Casimir bounds for Cu₇Ni₇Cr as a wheel of 14 with spokes to alternate sites

Sites 1, 3, 5, 7, 9, 11, 13 are Cu²⁺ (s = 1/2); sites 2, 4, 6, 8, 10, 12, 14 are Ni²⁺ (s = 1); site 15 is Cr³⁺ (s = 3/2). H = Σ J Sᵢ·Sⱼ over 21 bonds (model values, cm⁻¹):
J = 60 on 1–2, 1–14, 2–3, 3–4, 4–5, 5–6, 6–7, 7–8, 8–9, 9–10, 10–11, 11–12, 12–13, 13–14
J = 20 on 1–15, 3–15, 5–15, 7–15, 9–15, 11–15, 13–15
Bound E₀, the lowest of its 1,119,744 energies, by splitting H into solvable pieces.

Bounds, including those in the coupled state's steps, are rounded outwards (lower ones down, upper ones up). Gaps, the slack and its shares come from the printed numbers.

If H is a sum of pieces, E₀ is at least the sum of their lowest eigenvalues. S(A) sums the spins on the sites A, so S(A)² = Σ s(s+1) + 2Σ Sᵢ·Sⱼ. Two such spins of sizes a and b, coupled to c (written a ⊗ b → c), have S(A)·S(B) = [c(c+1) − a(a+1) − b(b+1)]/2. Images are under the 14 symmetries generated by (2 14)(3 13)(4 12)(5 11)(6 10)(7 9) and (1 3)(4 14)(5 13)(6 12)(7 11)(8 10).

Minimizing each bond, E₀ ≥ −14×60×(1/2)×(1 + 1) − 7×20×(1/2)×(3/2 + 1) = −1015. That would need S₁₅·S(1,3,5,7,9,11,13) = −7×1.25 = −8.75, below its minimum −6.75.

A star is a site with some of its neighbours. A linear program shares the couplings among stars:
  20 S₁·S(2,14,15) ≥ −20×(1/2)×(7/2 + 1) = −45 [7 images]
  40 S₁·S(2,14) ≥ −40×(1/2)×(2 + 1) = −60 [7 images]
Pairs in several pieces get their full J: 40 + 20 = 60 on 1–2 (and pairs equivalent by symmetry). So E₀ ≥ −7×45 − 7×60 = −735. Bicliques such as S(1,3)·S(2,15) gain nothing.

Any state's mean energy bounds E₀ from above. A collinear state with 2, 4, 6, 8, 10, 12, 14, 15 down satisfies every bond and gives −14×30 − 7×15 = −525. In a coupled state Sᵢ acts as gᵢS(A) (projection theorem), with g = 1 at first. Joining A to B adds the energy K times the product S(A)·S(B), where K = Σ J gᵢgⱼ over the bonds between them:
  Align S(2,14) to 2: g = 1/2.
  Align S(4,15) to 5/2: g = 2/5 for s = 1 and 3/5 for s = 3/2.
  Align S(6,8) to 2: g = 1/2.
  Align S(9,13) to 1: g = 1/2.
  Align S(10,12) to 2: g = 1/2.
  S(10,12) with S₁₁, 2 ⊗ 1/2 → 3/2: product (3.75 − 6 − 0.75)/2 = −1.5, K = 2×60×(1/2) = 60, energy −90; g scales by (6 − 1.5)/3.75 = 6/5 and −1/5.
  S(6,8) with S₇, 2 ⊗ 1/2 → 3/2: product (3.75 − 6 − 0.75)/2 = −1.5, K = 2×60×(1/2) = 60, energy −90; g scales by (6 − 1.5)/3.75 = 6/5 and −1/5.
  S₁ with S(2,14), 1/2 ⊗ 2 → 3/2: product (3.75 − 0.75 − 6)/2 = −1.5, K = 2×60×(1/2) = 60, energy −90; g scales by (0.75 − 1.5)/3.75 = −1/5 and 6/5.
  S(1,2,14) with S(4,15), 3/2 ⊗ 5/2 → 4: product (20 − 3.75 − 8.75)/2 = 3.75, K = 20×(−1/5)×(3/5) = −2.4, energy −9; g scales by (3.75 + 3.75)/20 = 3/8 and 5/8.
  S(1,2,4,14,15) with S₃, 4 ⊗ 1/2 → 7/2: product (15.75 − 20 − 0.75)/2 = −2.5, K = 60×(9/40) + 60×(1/4) + 20×(3/8) = 36, energy −90; g scales by (20 − 2.5)/15.75 = 10/9 and −1/9.
  S(1,2,3,4,14,15) with S(6,7,8), 7/2 ⊗ 3/2 → 5: product (30 − 15.75 − 3.75)/2 = 5.25, K = 20×(−1/5)×(5/12) = −5/3, energy −8.75; g scales by (15.75 + 5.25)/30 = 7/10 and 3/10.
  S(1,2,3,4,6,7,8,14,15) with S₅, 5 ⊗ 1/2 → 9/2: product (24.75 − 30 − 0.75)/2 = −3, K = 60×(7/36) + 60×(9/50) + 20×(7/24) = 28.3, energy −84.9; g scales by (30 − 3)/24.75 = 12/11 and −1/11.
  S(1…8,14,15) with S(10,11,12), 9/2 ⊗ 3/2 → 6: product (42 − 24.75 − 3.75)/2 = 6.75, K = 20×(−1/5)×(7/22) = −14/11, energy −189/22; g scales by (24.75 + 6.75)/42 = 3/4 and 1/4.
  S(1…8,10,11,12,14,15) with S(9,13), 6 ⊗ 1 → 5: product (30 − 42 − 2)/2 = −7, K = 60×(81/550)×(1/2) + 2×60×(3/20)×(1/2) + 60×(63/440)×(1/2) + 2×20×(21/88)×(1/2) = 4947/220, energy < −157.40.
So E₀ ≤ −4×90 − 9 − 8.75 − 84.9 − 189/22 − 157.40 < −628.64, with S = 5.

method | certified E₀ | relative gap to −693.49
21 bonds | ≥ −1015.00 | 46%
+ 155 stars | ≥ −735.00 | 6.0%
+ 7 bicliques | ≥ −735.00 | 6.0%
+ mixtures of S(A)², S(B)², S(A)·S(B) on pairs, ≤ 6 connected sites, stars or bicliques (<0.1 s) | ≥ −735.00 | 6.0%
SDP, ⟨O†O⟩ ≥ 0 for O linear in the spins (12 moments, <0.1 s) | ≥ −1263.58 | 82%
SDP, O quadratic (399 moments, 0.4 s) | ≥ −697.50 | 0.58%
collinear | ≤ −525.00 | 24%
coupled | ≤ −628.64 | 9.4%
matrix-product state (80 multiplets kept, S = 5, 1 s) | ≤ −693.49 | 0

Uncertified ⟨Sᵢ·Sⱼ⟩, averaged over images, in the matrix-product state (coupled state in brackets): −0.71 (−0.63) on 1–2, −0.70 (−0.69) on 1–15. The last split's slack, −693.49 + 735 = 41.51, divides among its pieces by how far their means in that state (from unrounded correlations) exceed their minima:
piece | mean | minimum | share with images
40 S₁·S(2,14) | −56.75 | −60 | 55%
20 S₁·S(2,14,15) | −42.32 | −45 | 45%